The transverse-field Ising model on a singly bridged pair of triangles, at Γ = 1.5

With Pauli matrices on 6 sites, H = C − Γ Σ Xᵢ and C = Σ J ZᵢZⱼ over 7 bonds:
J = 1 on 1–2, 1–3, 2–3, 3–4, 4–5, 4–6, 5–6
Bound the lowest energy E₀.

Bounds are rounded outwards (lower ones down, upper ones up), and the values g(b) are rounded down before they are summed. Errors come from the printed bounds.

C is least, −3, in 18 configurations, such as {1,2,4} down, which frustrates 1–2, 5–6. So −3 − 6×1.5 = −12 ≤ E₀ ≤ −9, the energy with every X = 1. Give each site half of its bonds' energy, of size at most ½Σ|J|. Xᵢ anticommutes with that, so E₀ ≥ −4×√(1.5² + 1²) − 2×√(1.5² + 1.5²) ≥ −11.454. That ignores frustration. Sharing out only 0.6C, and bounding the rest by C's minimum, E₀ ≥ −0.4×3 − 4×√(1.5² + 0.6²) − 2×√(1.5² + 0.9²) ≥ −11.161.

No off-diagonal element is positive, so E₀ ≥ min Hψ/ψ over configurations, for any ψ > 0 (Barta). Take ψ = r^(C/2) with r = 0.76. If flipping site i raises C by 2bᵢ, then Hψ/ψ = Σ g(bᵢ) with g(b) = −b/2 − 1.5×0.76ᵇ, which is at least −2.159 at b = 3, −1.867 at 2, −1.64 at 1, −1.5 at 0, −1.474 at −1, −1.597 at −2, −1.918 at −3. The worst configuration at each value of C:
C | configurations | down spins of the worst | Hψ/ψ
−3 | 18 | {1,2,4} | 2g(3) + 4g(0) ≥ −10.318
−1 | 18 | {1,5} | 2g(2) + 2g(0) + 2g(−1) ≥ −9.682
1 | 12 | {3} | g(3) + 2g(0) + g(−1) + 2g(−2) ≥ −9.827
3 | 12 | {1} | g(2) + g(0) + g(−1) + 2g(−2) + g(−3) ≥ −9.953
5 | 2 | {1,2,3} | 2g(−1) + 4g(−2) ≥ −9.336
7 | 2 | {} | 4g(−2) + 2g(−3) ≥ −10.224
So Barta's bound is E₀ ≥ −10.318.

The eigenvector certifies −9.89695 ≤ E₀ ≤ −9.89694. It has mean X ≈ 0.92, and weight ≈ 0.56 on the 18 minima of C. Optimized Barta and Rayleigh bounds, with sizes counted after symmetry, and errors from that upper end relative to the 0.89694 that it gains below −9:
  log ψ ∝ C (1 parameter): −10.309 (46%) and −9.884 (1.4%)
  a weight per bond (3 parameters): −10.072 (20%) and −9.8892 (0.86%)
  + ZᵢZⱼ at distance 2 (4 parameters): −9.966 (7.7%) and −9.89658 (0.040%)
  + all ZᵢZⱼ (5 parameters): −9.934 (4.1%) and −9.89680 (0.016%)
  + any function of each bᵢ (6 parameters): −9.9065 (1.1%) and −9.89692 (<0.01%)
Minimizing ⟨H⟩ subject only to ⟨O†O⟩ ≥ 0 needs no enumeration. It gives −9.947 (5.6%; 17 moments) with O spanned by 1 and single Paulis, −9.947 (5.6%; 28 moments) with bond ZZ too and −9.89695 (<0.01%; 100 moments, 0.1 s) with all bond strings.

The two simple lower bounds at other fields, each retuned, with wC shared out among the sites and the rest bounded by C's minimum:
Γ | w | anticommutation ≥ | r | Barta ≥ | E₀ ≤
0.25 | 0.1 | −4.37 | 0.44 | −4.05 | −3.80
1 | 0.4 | −8.45 | 0.69 | −7.66 | −7.20
3 | 1 | −19.36 | 0.858 | −18.80 | −18.50
10 | 1 | −60.43 | 0.9523 | −60.28 | −60.16